Ground-state bootstrap of two planar rotors with nematic coupling

The angles φⱼ have period 2π, and nⱼ = −i ∂/∂φⱼ has no cut-off. H = n₁² + n₂² + V, with
  V = 1.5 cos(φ₁ − φ₂) + 2 cos 3φ₁ + 2 cos 3φ₂ − 3 cos(2φ₁ − 2φ₂).
Bound the ground energy E₀ on both sides.

Bounds are rounded outwards (lower ones down, upper ones up). Gaps and growth factors come from the printed numbers.

The ground state is invariant under (φ₁, φ₂) → (−φ₁, −φ₂) and (φ₁, φ₂) → (φ₂, φ₁). For an angle θ, write i[H, θ] = 2κm with [θ, m] = i, and V′ = i[m, V]. The stationarity of m sin tθ is the recursion 2κt⟨m cos tθ m⟩ = ⟨V′ sin tθ⟩ − ½κt³⟨cos tθ⟩. For instance, at t = 1:
  θ = 3φ₁: κ = 9, m = (1/3)n₁, V′ = −0.5 sin(φ₁ − φ₂) − 2 sin 3φ₁ + 2 sin(2φ₁ − 2φ₂)
    ⟨m cos θ m⟩ = (−4 − 18⟨cos 3φ₁⟩ − ⟨cos(2φ₁ + φ₂)⟩ + 4⟨cos(φ₁ + 2φ₂)⟩ + ⟨cos(4φ₁ − φ₂)⟩ + 4⟨cos 6φ₁⟩ − 4⟨cos(5φ₁ − 2φ₂)⟩)/72
  θ = 2φ₁ − 2φ₂: κ = 8, m = 0.25n₁ − 0.25n₂, V′ = −0.75 sin(φ₁ − φ₂) − 1.5 sin 3φ₁ + 1.5 sin 3φ₂ + 3 sin(2φ₁ − 2φ₂)
    ⟨m cos θ m⟩ = (12 − 3⟨cos(φ₁ − φ₂)⟩ − 6⟨cos(2φ₁ + φ₂)⟩ − 6⟨cos(φ₁ + 2φ₂)⟩ − 32⟨cos(2φ₁ − 2φ₂)⟩ + 3⟨cos(3φ₁ − 3φ₂)⟩ + 6⟨cos(5φ₁ − 2φ₂)⟩ + 6⟨cos(2φ₁ − 5φ₂)⟩ − 12⟨cos(4φ₁ − 4φ₂)⟩)/128
  θ = φ₁ − φ₂: κ = 2, m = 0.5n₁ − 0.5n₂, V′ = −1.5 sin(φ₁ − φ₂) − 3 sin 3φ₁ + 3 sin 3φ₂ + 6 sin(2φ₁ − 2φ₂)
    ⟨m cos θ m⟩ = (−3 + 8⟨cos(φ₁ − φ₂)⟩ − 6⟨cos(2φ₁ + φ₂)⟩ − 6⟨cos(φ₁ + 2φ₂)⟩ + 3⟨cos(2φ₁ − 2φ₂)⟩ + 6⟨cos(4φ₁ − φ₂)⟩ + 6⟨cos(φ₁ − 4φ₂)⟩ − 12⟨cos(3φ₁ − 3φ₂)⟩)/16

For a real periodic F, H is the local energy ε = (H exp F)/exp F plus a positive form in the operators ∂ⱼ − ∂ⱼF. Take
  F = −0.57 cos(φ₁ − φ₂) − 0.15 cos 3φ₁ − 0.15 cos 3φ₂ + 0.21 cos(2φ₁ − 2φ₂)
  ∂₁F = 0.57 sin(φ₁ − φ₂) + 0.45 sin 3φ₁ − 0.42 sin(2φ₁ − 2φ₂)
  ∂₂F = −0.57 sin(φ₁ − φ₂) + 0.45 sin 3φ₂ + 0.42 sin(2φ₁ − 2φ₂)
  ε = −0.7038 + 0.8388 cos(φ₁ − φ₂) + 0.65 cos 3φ₁ − 0.0675 cos(2φ₁ + φ₂) − 0.0675 cos(φ₁ + 2φ₂) + 0.65 cos 3φ₂ − 0.9951 cos(2φ₁ − 2φ₂) + 0.2565 cos(4φ₁ − φ₂) + 0.2565 cos(φ₁ − 4φ₂) + 0.10125 cos 6φ₁ − 0.4788 cos(3φ₁ − 3φ₂) + 0.10125 cos 6φ₂ − 0.189 cos(5φ₁ − 2φ₂) − 0.189 cos(2φ₁ − 5φ₂) + 0.1764 cos(4φ₁ − 4φ₂)
A sum of squares proves ε ≥ −2.34, so E₀ ≥ −2.34. With more harmonics,
  F = −0.86 cos(φ₁ − φ₂) − 0.19 cos 3φ₁ − 0.19 cos 3φ₂ + 0.21 cos(2φ₁ − 2φ₂) − 0.02 cos(4φ₁ − φ₂) − 0.02 cos(φ₁ − 4φ₂) + 0.02 cos(3φ₁ − 3φ₂)
  ε = −1.2513 + 0.3608 cos(φ₁ − φ₂) + 0.2382 cos 3φ₁ − 0.2028 cos(2φ₁ + φ₂) − 0.2028 cos(φ₁ + 2φ₂) + 0.2382 cos 3φ₂ − 0.4772 cos(2φ₁ − 2φ₂) + 0.1502 cos(4φ₁ − φ₂) + 0.1502 cos(φ₁ − 4φ₂) + 0.16245 cos 6φ₁ − 0.0114 cos(4φ₁ + 2φ₂) − 0.0032 cos(3φ₁ + 3φ₂) − 0.3624 cos(3φ₁ − 3φ₂) − 0.0114 cos(2φ₁ + 4φ₂) + 0.16245 cos 6φ₂ − 0.1534 cos(5φ₁ − 2φ₂) − 0.1534 cos(2φ₁ − 5φ₂) + 0.0456 cos(7φ₁ − φ₂) + 0.096 cos(4φ₁ − 4φ₂) + 0.0456 cos(φ₁ − 7φ₂) − 0.0762 cos(6φ₁ − 3φ₂) − 0.0762 cos(3φ₁ − 6φ₂) + 0.0034 cos(8φ₁ − 2φ₂) + 0.0536 cos(5φ₁ − 5φ₂) + 0.0034 cos(2φ₁ − 8φ₂) − 0.006 cos(7φ₁ − 4φ₂) − 0.006 cos(4φ₁ − 7φ₂) + 0.0036 cos(6φ₁ − 6φ₂)
Now ε ≥ −2.05, so E₀ ≥ −2.05.

At level L, an operator O combines products of up to L of V's exponentials, and of up to L − 1 with one nⱼ. Every state has ⟨O†O⟩ ≥ 0, and the ground state is stationary and has ⟨O†[H, O]⟩ ≥ 0 too. The least and greatest ⟨H⟩ that they allow bound E₀, by exactly checked semidefinite duals. The gap is from the lower bound to the best trial energy, relative to the energy gained from V, −E₀ ≈ 1.69.

L | operators | lower, from ⟨O†O⟩ alone | lower | upper | gap | seconds
1 | 11 | −2.27 | −2.01 | none | 0.19 | 0.1
2 | 49 | −1.7008 | −1.69458 | 2.37 | 5.1×10⁻⁴ | 0.6
3 | 129 | −1.693818 | −1.69372406 | 0.76 | 4.1×10⁻⁸ | 7

Trial states give E₀ ≤ −0.78 (a product state) and E₀ ≤ −1.69372399 (all |nⱼ| ≤ 15). With constraints left out at level 2:

restriction | lower | distance from the best trial energy grows by
no exponential multiplies an nⱼ | −1.714 | ×24
⟨O†[H, O]⟩ ≥ 0 only at level 1, stationarity kept | −1.6989 | ×6.0
no product of two exponentials | −1.729 | ×41
no new operator uses 3φ₁ or 3φ₂ | −1.752 | ×68
no new operator uses 2φ₁ − 2φ₂ | −1.6997 | ×7.0

The constraints bound other means too. The last two columns are uncertified.

mean of | certified at level 2, with ⟨H⟩ ≤ the trial energy | an optimum of ⟨O†O⟩ ≥ 0 at level 1 | product state
cos(2φ₁ − 2φ₂) | [0.4091, 0.4162] | 0.47 | 0.20
cos(φ₁ − φ₂) | [−0.769, −0.748] | −0.70 | −0.65
cos 3φ₁ | [−0.1534, −0.1487] | −0.23 | −0.19
n₁² | [0.632, 0.656] | 0.56 | 0.77
n₁n₂ | [−0.523, −0.501] | −0.38 | 0 within 10⁻⁴

Second-order perturbation theory gives −1.569, which is provably too high.